Overlapping pair projectors on a graph of eight sites and nine bonds

Each site has d states, and Pᵢⱼ projects two sites on the pair state (i,j) = Σₖ|kk⟩/√d. Enclose the lowest eigenvalue E₀ of
  (a) H = −2P₁₂ − 2P₁₃ − 2P₂₄ − 2P₃₄ − 3P₃₅ − 3P₄₆ − 3P₅₆ − 2P₅₇ − 2P₆₈, with d = 3
  (b) H = −2P₁₂ − 3P₁₃ − 3P₂₄ − 3P₃₄ − 2P₃₅ − 2P₄₆ − 2P₅₆ − 2P₅₇ − 2P₆₈, with d = 3
  (c) H = −3P₁₂ − P₁₃ − P₂₄ − 2P₃₄ − 2P₃₅ − 2P₄₆ − 3P₅₆ − P₅₇ − P₆₈, with d = 5

Bounds, including intermediate ones, are rounded outwards (lower ones down, upper ones up). Percentages come from the rounded numbers as printed.

(a) Giving each term its own lowest eigenvalue, E₀ ≥ −21. Two projectors that share a site obey PP′P = P/d², so their ranges overlap by 1/d. Divide each bond's coupling into weights w for its two ends. Around one site, Σ wP is then at most the top eigenvalue of the Gram matrix with diagonal w and other entries √(ww′)/d. That matrix is diagonal plus rank one, so a number λ, no less than any w, is at least that eigenvalue if Σ w/(dλ − (d − 1)w) ≤ 1. Split −H into the left sides of
  P₁₂ + P₁₃ ≤ 4/3, as 1/2 + 1/2 = 1
  P₁₂ + P₂₄ ≤ 4/3, as 1/2 + 1/2 = 1
  P₁₃ + P₃₄ + P₃₅ ≤ 5/3, as 1/3 + 1/3 + 1/3 = 1
  P₂₄ + P₃₄ + P₄₆ ≤ 5/3, as 1/3 + 1/3 + 1/3 = 1
  2P₃₅ + (3/2)P₅₆ + 2P₅₇ ≤ 3.09, as 2/5.27 + 1.5/6.27 + 2/5.27 ≤ 0.9983
  2P₄₆ + (3/2)P₅₆ + 2P₆₈ ≤ 3.09, as 2/5.27 + 1.5/6.27 + 2/5.27 ≤ 0.9983
So E₀ ≥ −12.18.

For an upper bound, take a + b + c with a = (1,2)(3,4)(5,7)(6,8), b = (1,3)(2,4)(5,7)(6,8), c = (1,2)(3,5)(4,6)(7,8). Two such products, drawn together, form loops, and overlap by d^(loops − pairs). Pᵢⱼ multiplies that by 1 if i and j are an odd number of steps apart on a loop, by 1/d if an even number, and by 1/d² if on different loops. So
  ⟨a|H|a⟩ = −(8 + 13/9) = −85/9
  ⟨a|b⟩ = 1/3, ⟨a|H|b⟩ = −(1/3)(12 + 9/9) = −13/3
  ⟨a|c⟩ = 1/9, ⟨a|H|c⟩ = −(1/9)(17 + 4/9) = −157/81
  ⟨b|H|b⟩ = −(8 + 13/9) = −85/9
  ⟨b|c⟩ = 1/27, ⟨b|H|c⟩ = −(1/27)(21) = −7/9
  ⟨c|H|c⟩ = −(8 + 13/9) = −85/9
and ⟨H⟩ = [−85/9 + 2·(−13/3) + 2·(−157/81) − 85/9 + 2·(−7/9) − 85/9]/[1 + 2·(1/3) + 2·(1/9) + 1 + 2·(1/27) + 1] = −3437/321 ≤ −10.7071.

Hence −12.18 ≤ E₀ ≤ −10.7071, a gap of 18% of the trial energy's depth below the spectrum's mean (at −7/3). Numerically (uncertified) E₀ ≈ −11.6589, so the upper bound has 65% of the slack.

(b) Term by term, E₀ ≥ −21. Split −H into the left sides of
  P₁₂ + P₁₃ ≤ 4/3, as 1/2 + 1/2 = 1
  P₁₂ + P₂₄ ≤ 4/3, as 1/2 + 1/2 = 1
  2P₁₃ + (3/2)P₃₄ + P₃₅ ≤ 2.62, as 2/3.86 + 1.5/4.86 + 1/5.86 ≤ 0.9975
  2P₂₄ + (3/2)P₃₄ + P₄₆ ≤ 2.62, as 2/3.86 + 1.5/4.86 + 1/5.86 ≤ 0.9975
  P₃₅ + P₅₆ + 2P₅₇ ≤ 2.42, as 1/5.26 + 1/5.26 + 2/3.26 ≤ 0.9938
  P₄₆ + P₅₆ + 2P₆₈ ≤ 2.42, as 1/5.26 + 1/5.26 + 2/3.26 ≤ 0.9938
So E₀ ≥ −956/75 ≥ −12.7467.

For an upper bound, take 2a + b with a = (1,3)(2,4)(5,7)(6,8), b = (1,2)(3,4)(5,7)(6,8). So
  ⟨a|H|a⟩ = −(10 + 11/9) = −101/9
  ⟨a|b⟩ = 1/3, ⟨a|H|b⟩ = −(1/3)(15 + 6/9) = −47/9
  ⟨b|H|b⟩ = −(9 + 12/9) = −31/3
and ⟨H⟩ = [4·(−101/9) + 4·(−47/9) − 31/3]/[4 + 4·(1/3) + 1] = −685/57 ≤ −12.0175.

Hence −12.7467 ≤ E₀ ≤ −12.0175, a gap of 7.5% of the trial energy's depth below the spectrum's mean (at −7/3). Numerically E₀ ≈ −12.4309, so the upper bound has 57% of the slack.

(c) Term by term, E₀ ≥ −16. Split −H into the left sides of
  (3/2)P₁₂ + (1/2)P₁₃ ≤ 1.53, as 1.5/1.65 + 0.5/5.65 ≤ 0.9976
  (3/2)P₁₂ + (1/2)P₂₄ ≤ 1.53, as 1.5/1.65 + 0.5/5.65 ≤ 0.9976
  (1/2)P₁₃ + P₃₄ + P₃₅ ≤ 1.26, as 0.5/4.3 + 1/2.3 + 1/2.3 ≤ 0.9859
  (1/2)P₂₄ + P₃₄ + P₄₆ ≤ 1.26, as 0.5/4.3 + 1/2.3 + 1/2.3 ≤ 0.9859
  P₃₅ + (3/2)P₅₆ + P₅₇ ≤ 1.73, as 1/4.65 + 1.5/2.65 + 1/4.65 ≤ 0.9962
  P₄₆ + (3/2)P₅₆ + P₆₈ ≤ 1.73, as 1/4.65 + 1.5/2.65 + 1/4.65 ≤ 0.9962
So E₀ ≥ −9.04.

For an upper bound, take 2a + b with a = (1,2)(3,4)(5,6)(7,8), b = (1,2)(3,5)(4,6)(7,8). So
  ⟨a|H|a⟩ = −(8 + 8/25) = −208/25
  ⟨a|b⟩ = 1/5, ⟨a|H|b⟩ = −(1/5)(12 + 4/25) = −304/125
  ⟨b|H|b⟩ = −(7 + 9/25) = −184/25
and ⟨H⟩ = [4·(−208/25) + 4·(−304/125) − 184/25]/[4 + 4·(1/5) + 1] = −6296/725 ≤ −8.6841.

Hence −9.04 ≤ E₀ ≤ −8.6841, a gap of 4.4% of the trial energy's depth below the spectrum's mean (at −16/25).